Sharing the kinetic energy among the terms of the potential 10 ln r + r² in four dimensions

In the continuum in four dimensions, H = −∇² + V(r) (ħ = 1, mass ½), with V(r) = 10 ln r + r². Bound the lowest level E for ℓ = 0, ℓ = 2 and ℓ = 4 by splitting H into two one-term problems. Errors, in brackets, are relative to the kinetic energy.

Bounds are rounded outwards (lower ones down, upper ones up), and the scaled levels ε are rounded down. Errors come from the printed numbers.

Give each term a share x of T = −∇². The lowest level of a sum is at least the sum of the lowest levels, which by scaling are 10[ε − ½ ln(10/x)] for 10 ln r and √x ε for r². Each ε is the level for coefficients of unit size. It depends on λ, where the centrifugal term is (λ² − ¼)/r². For r², ε = 2 + 2λ. Validated node counts bound ε from below in the other cases. The best shares make ⟨T⟩ equal in the pieces' own ground states. Next, λ²/r² can have its own shares y, so that a piece's kinetic part is proportional to x(−d²/dr² − 1/(4r²)) + yλ²/r², and its own λ is λ√(y/x). The best y make the pieces agree on ⟨1/r²⟩ too. Moments are uncertified, as is a piece's slack, which is its energy in the true state minus its lowest level. Errors are measured from the middle of the true level's interval.

For ℓ = 0, λ = 1, and the true level has 3.125358 < E < 3.125359, ⟨T⟩ ≈ 5.72 and ⟨1/r²⟩ ≈ 3.26. With ε = 1.38618 and 4, equal shares give −1.117 + 2.828, or E ≥ 1.71 (25%), and ⟨T⟩ ≈ 10.0 and 2.83. Shares 0.877 and 0.123 give 1.6926 + 1.4029, or E ≥ 3.095 (0.53%), with ⟨T⟩ ≈ 5.70 and 5.70, and ⟨1/r²⟩ ≈ 3.31 and 2.85. With both kinds of share:
term | x | y | own λ | ε | level | ⟨1/r²⟩ | share of slack
10 ln r | 0.83 | 0.906 | 1.0448 | 1.41183 | 1.6737 | 3.26 | 20%
r² | 0.17 | 0.094 | 0.74360 | 3.4872 | 1.4378 | 3.26 | 80%
This sums to E ≥ 3.111 (0.25%), so y removes 53% of the error. The radial function exp(−½(r/b)²) has ⟨H⟩ ≈ 2/b² + 2.11392 + 10 ln b + 2b². At b = 0.592 that is 5.707 − 3.129 + 0.701, so E ≤ 3.28 (2.7%). The radial function exp(−½(r/b)^1.5) has ⟨H⟩ ≈ 1.0386412/b² + 5.21177 + 10 ln b + 3.9878358b². At b = 0.426 that is 5.723298 − 3.321389 + 0.723696, so E ≤ 3.12561 (0.0044%).

For ℓ = 2, λ = 3, and the true level has 12.701979 < E < 12.701980, ⟨T⟩ ≈ 7.23 and ⟨1/r²⟩ ≈ 0.633. With ε = 2.15784 and 8, equal shares give 6.600 + 5.657, or E ≥ 12.25 (6.3%), and ⟨T⟩ ≈ 10.0 and 5.66. Shares 0.693 and 0.307 give 8.2318 + 4.4326, or E ≥ 12.664 (0.53%), with ⟨T⟩ ≈ 7.22 and 7.22, and ⟨1/r²⟩ ≈ 0.647 and 0.602. With both kinds of share:
term | x | y | own λ | ε | level | ⟨1/r²⟩
10 ln r | 0.57 | 0.724 | 3.3811 | 2.25551 | 8.23158 | 0.634
r² | 0.43 | 0.276 | 2.4035 | 6.80697 | 4.46363 | 0.634
This sums to E ≥ 12.6952 (0.094%), so y removes 82% of the error. The radial function r² exp(−½(r/b)^1.6) has ⟨H⟩ ≈ 2.1009195/b² + 9.413235 + 10 ln b + 7.70254b². At b = 0.539 that is 7.231558 + 3.232838 + 2.237750, so E ≤ 12.70215 (0.0024%).

For ℓ = 4, λ = 5, and the true level has 19.4707558 < E < 19.4707559, ⟨T⟩ ≈ 9.01 and ⟨1/r²⟩ ≈ 0.308. With ε = 2.58871 and 12, equal shares give 10.9084 + 8.4853, or E ≥ 19.393 (0.86%), and ⟨T⟩ ≈ 10.0 and 8.49. Shares 0.556 and 0.444 give 11.4392 + 7.9960, or E ≥ 19.435 (0.40%), with ⟨T⟩ ≈ 8.99 and 9.00, and ⟨1/r²⟩ ≈ 0.315 and 0.300. With both kinds of share:
term | x | y | own λ | ε | level | ⟨1/r²⟩
10 ln r | 0.41 | 0.579 | 5.9418 | 2.74134 | 11.44248 | 0.308
r² | 0.59 | 0.421 | 4.2236 | 10.4472 | 8.02465 | 0.308
This sums to E ≥ 19.4671 (0.041%), so y removes 90% of the error. The radial function r⁴ exp(−½(r/b)^1.7) has ⟨H⟩ ≈ 3.57596677/b² + 11.0692702 + 10 ln b + 10.1087128b². At b = 0.63 that is 9.0097424 + 6.4489156 + 4.0121481, so E ≤ 19.470807 (0.00057%).